Closed-form bounds for a benzenoid C₃₄H₂₀ hydrocarbon of eight rings in the Hubbard model

The molecule is C₃₄H₂₀, with the SMILES c1ccc2cc3cc4c(ccc5cc6cc7c(ccc8ccccc87)cc6cc54)cc3cc2c1. Its 34 carbons, numbered in that order, have one π orbital each, and the 41 bonds are 1–2–…–25, 26–27–28–29, 30–31–32–33–34, 1–34, 4–33, 6–31, 8–29, 9–30, 12–29, 14–27, 16–25, 17–26 and 20–25. The Hamiltonian is H = −t Σ hᵢⱼ + U Σ nᵢ↑nᵢ↓, where hᵢⱼ = Σσ (c†ᵢσ cⱼσ + h.c.) hops along a bond. Here t = 1 and U = 3, so energies are in units of t.

We bracket E₀, the lowest energy of this finite lattice model with 34 π electrons, from the bond graph and its spectrum. Working figures are rounded, while bounds come from interval arithmetic.

Bounds are rounded outwards (lower ones down, upper ones up), and working figures to the nearest. Gaps and percentages come from the printed bounds.

The graph is bipartite, with the 17 atoms 1, 3, 5, 7, 9, 11, 13, 15, 17, 19, 21, 23, 25, 27, 29, 31 and 33 on one sublattice and 17 on the other, so by Lieb's theorem the ground state has spin 0. Its adjacency matrix A has no zero eigenvalues, and the eigenvalues are ±x, where y = x² solves y¹⁷ − 41y¹⁶ + 758y¹⁵ − … − 900 = 0. So x = 2.55123, 2.45181, 2.30366, 2.08155, 1.85067, 1.63483, 1.52832, 1.41421 (twice), 1.23426, 1.20821, 1.06661, 0.94885, 0.79452, 0.70309, 0.38883 and 0.32992. Dropping the repulsion gives E₀ ≥ −2Σx ≥ −47.810.

Langer and Mattis's bound splits H − 25.5 by spin, into two copies of Tσ + 0.75Σsᵢ(nᵢσ − ½), where Tσ is one spin's hopping and sᵢ = 2nᵢ,−σ − 1 = ±1 is conserved. With s the diagonal matrix of those signs, each is at least −½tr√(A² + 0.5625 − 0.75(As + sA)). Changing sign on one sublattice reverses only the last term, so by concavity it can be dropped:
E₀ ≥ 25.5 − tr√(A² + 0.5625) ≈ 25.5 − 2(2.65919 + 2.56396 + 2.42267 + 2.21254 + 1.99687 + 1.79866 + 1.70243 + 2×1.60078 + 1.44426 + 1.42207 + 1.30390 + 1.20947 + 1.09259 + 1.02803 + 0.84480 + 0.81936) = −29.94472, and the certified bound is E₀ ≥ −29.945.

Counting closed walks avoids the eigenvalues. From tr A² = 82, Jensen's inequality gives E₀ ≥ 25.5 − 34√(41/17 + 0.5625) ≥ −33.137. The graph has 41 bonds, 62 two-bond paths, 92 three-bond paths, 14 three-armed stars and eight 6-cycles, so tr A⁴ = 2×41 + 4×62 = 330 and tr A⁶ = 2×41 + 12×62 + 6×92 + 12×14 + 12×8 = 1642. The Gauss rule with these moments of y = x² has nodes at the roots of 281y² − 1798y + 1609, 1.07574 and 5.32284, with weights 23.30449 and 10.69551. It can only overestimate √(y + 0.5625), whose fourth derivative is negative, so E₀ ≥ −30.276, which recovers 90% of the 3.192 that Jensen lost.

For upper bounds, let the two spins fill the negative levels of −A with opposite staggered potentials ±Δ. At Δ = 0.8, with ω = √(x² + Δ²), each eigenvalue ±x contributes −x²/ω to the hopping energy and Δ/ω to the total staggered moment.

x | eigenvalues | ω | x²/ω | Δ/ω
2.55123 | 2 | 2.674 | 2.434 | 0.299
2.45181 | 2 | 2.579 | 2.331 | 0.310
2.30366 | 2 | 2.439 | 2.176 | 0.328
2.08155 | 2 | 2.230 | 1.943 | 0.359
1.85067 | 2 | 2.016 | 1.699 | 0.397
1.63483 | 2 | 1.820 | 1.468 | 0.440
1.52832 | 2 | 1.725 | 1.354 | 0.464
1.41421 | 4 | 1.625 | 1.231 | 0.492
1.23426 | 2 | 1.471 | 1.036 | 0.544
1.20821 | 2 | 1.449 | 1.007 | 0.552
1.06661 | 2 | 1.333 | 0.853 | 0.600
0.94885 | 2 | 1.241 | 0.725 | 0.645
0.79452 | 2 | 1.128 | 0.560 | 0.709
0.70309 | 2 | 1.065 | 0.464 | 0.751
0.38883 | 2 | 0.889 | 0.170 | 0.900
0.32992 | 2 | 0.865 | 0.126 | 0.925

The hopping energy is −41.616, and the moment per atom is m = 0.5416. Each atom's double occupancy is (1 − mᵢ²)/4, and uneven moments only lower the total, so this spin-density wave's repulsion is at most 25.5(1 − m²) ≈ 18.020, and E₀ ≤ −23.596. A self-consistent unrestricted determinant reaches −23.687, with |n↑ − n↓| = 0.63 (5, 13, 26, 30, 32), 0.62 (7, 15, 28), 0.60 (3, 10, 11, 18, 19, 34), 0.59 (21), 0.58 (24), 0.57 (1, 2, 22, 23), 0.48 (8, 16, 29), 0.47 (6, 9, 12, 14, 17, 25, 27, 31) and 0.46 (4, 20, 33) on the atoms in brackets.

The free determinant Φ can also be mixed with Σ(nᵢ↑ − ½)(nᵢ↓ − ½)Φ. Φ's bond orders pᵢⱼ = (sign A)ᵢⱼ run from 0.432 on 8–29 to 0.790 on 10–11. Before rounding, they have Σp⁴ = 5.6275 over all pairs and Σp³ = 8.7219 over bonds. By Wick's theorem the new state has norm² v = (34 + 2×5.6275)/16 = 2.8284, and lies (47.8096 + 2×8.7219)/(4v) = 5.7677 above Φ. This two-state mixture has about −22.3096 + 2.88385 − √(2.88385² + 9v), and gives E₀ ≤ −25.237.

A product of singlets puts the six-electron ground state on the hexagons {1, 2, 3, 4, 33, 34}, {6, 7, 8, 9, 30, 31}, {12, 13, 14, 27, 28, 29} and {20, 21, 22, 23, 24, 25} (at most −4.4333 each) and the two-electron one on 10–11, 15–16, 17–26 and 18–19 (1.5 − √6.25 = −1.0000 each), and leaves one electron on each of atoms 5 and 32. The other 13 bonds average to zero, so E₀ ≤ −21.733.

With the two-state mixture, −29.945 ≤ E₀ ≤ −25.237, a gap of 19% of that state's binding energy from separate atoms. Redoing the closed-form constructions at other U, with Δ retuned (to 0, the free determinant, for U ≤ 2), gives:

U | E₀ ≥ | ≤ spin-density wave | ≤ two-state mixture | ≤ product of singlets | gap to the best of these
0.5 | −43.820 | −43.559 | −43.679 | −36.163 | 0.32%
1 | −40.319 | −39.309 | −39.764 | −32.650 | 1.4%
2 | −34.517 | −30.809 | −32.356 | −26.581 | 6.7%
4 | −26.285 | −18.753 | −18.245 | −17.988 | 40%
8 | −17.142 | −10.003 | 9.315 | −10.080 | 70%
16 | −9.689 | −5.092 | 64.012 | −5.226 | 85%